An electron in an orthorhombic nanocrystal with 8 facets

In nm, the crystal is cut out by y ≤ 4, z ≤ 5 and x + z ≤ 8, with their images under all sign changes. Bound the lowest eigenvalue λ of the continuum −∇² with hard walls, and the confinement energy 38.1λ/m meV for an effective mass of m = 0.13 electron masses.

Bounds are rounded outwards (lower ones down, upper ones up). Gaps, percentages and energies in meV come from the printed bounds.

facet | copies | corners | area | distance from (0, 0, 0) | copies×area/distance
y = 4 | 2 | (−3, 4, −5), (−8, 4, 0), (−3, 4, 5), (3, 4, 5), (8, 4, 0), (3, 4, −5) | 110 | 4 | 55
z = 5 | 2 | (−3, −4, 5), (3, −4, 5), (3, 4, 5), (−3, 4, 5) | 48 | 5 | 96/5
x + z = 8 | 4 | (8, −4, 0), (8, 4, 0), (3, 4, 5), (3, −4, 5) | 40√2 | 4√2 | 40

The volume is 880/3 + 160 + 1280/3 = 880, and a ball of that volume has a lower level (Faber–Krahn), so λ ≥ 0.2792. A trial state that is constant on scaled copies of the surface gives λ ≤ π²Σ(area/distance)/(3×volume) ≈ π²×114.20/(3×880.00), at most 0.4270.

The section at height z or −z has the area S = 128 − 16z for 0 ≤ z ≤ 5. By Faber–Krahn in the plane it costs at least V = (2.4048255…)²π/S, so the lowest level of −f″ + Vf is a lower bound. With each slab's least V, integrate −f″ + Vf = 0.272f downwards from f(5) = 0:

down to z | largest S | V ≥ | −f′/f
4.75 | 52.00 | 0.349 | 4.01
4.5 | 56.00 | 0.324 | 2.01
4.25 | 60.00 | 0.302 | 1.34
4 | 64.00 | 0.283 | 1.01
3.75 | 68.00 | 0.267 | 0.804
3.5 | 72.00 | 0.252 | 0.665
3.25 | 76.00 | 0.239 | 0.563
3 | 80.00 | 0.227 | 0.484
2.75 | 84.00 | 0.216 | 0.419
2.5 | 88.00 | 0.206 | 0.364
2.25 | 92.00 | 0.197 | 0.317
2 | 96.00 | 0.189 | 0.274
1.75 | 100.0 | 0.181 | 0.235
1.5 | 104.0 | 0.174 | 0.199
1.25 | 108.0 | 0.168 | 0.165
1 | 112.0 | 0.162 | 0.132
0.75 | 116.0 | 0.156 | 0.099
0.5 | 120.0 | 0.151 | 0.067
0.25 | 124.0 | 0.146 | 0.035
0 | 128.0 | 0.141 | 0.0022

With no node and f still growing at the middle, λ ≥ 0.272. Among states even under x → −x, y → −y and z → −z, Liu's Crouzeix–Raviart bound (8519 faces) puts the first two levels above 0.313 and 0.735. Given the second, Lehmann–Goerisch turns each Ritz upper bound into a lower one, here with polynomials on 57 tetrahedra:

degree | functions | lower | upper | gap/upper | time
2 | 79 | 0.3285 | 0.3334 | 1.5% | 20 ms
3 | 261 | 0.33058 | 0.33076 | 0.054% | 30 ms
4 | 614 | 0.330651 | 0.330677 | 0.0079% | 80 ms
6 | 2061 | 0.3306629 | 0.3306666 | 0.0011% | 0.4 s

With 0.3306629 ≤ λ ≤ 0.3306666, the energy is 96.9096 to 96.9108 meV, of which Faber–Krahn proves 84% and the slices 82%. The lowest level that is odd under x → −x lies in [0.544046, 0.544093], by the same method, so it is 62.536 to 62.552 meV higher. The lowest level that is odd under y → −y lies in [0.79321, 0.79333], by the same method, so it is 135.56 to 135.60 meV higher. The lowest level that is odd under z → −z lies in [0.65740, 0.65758], by the same method, so it is 95.758 to 95.812 meV higher.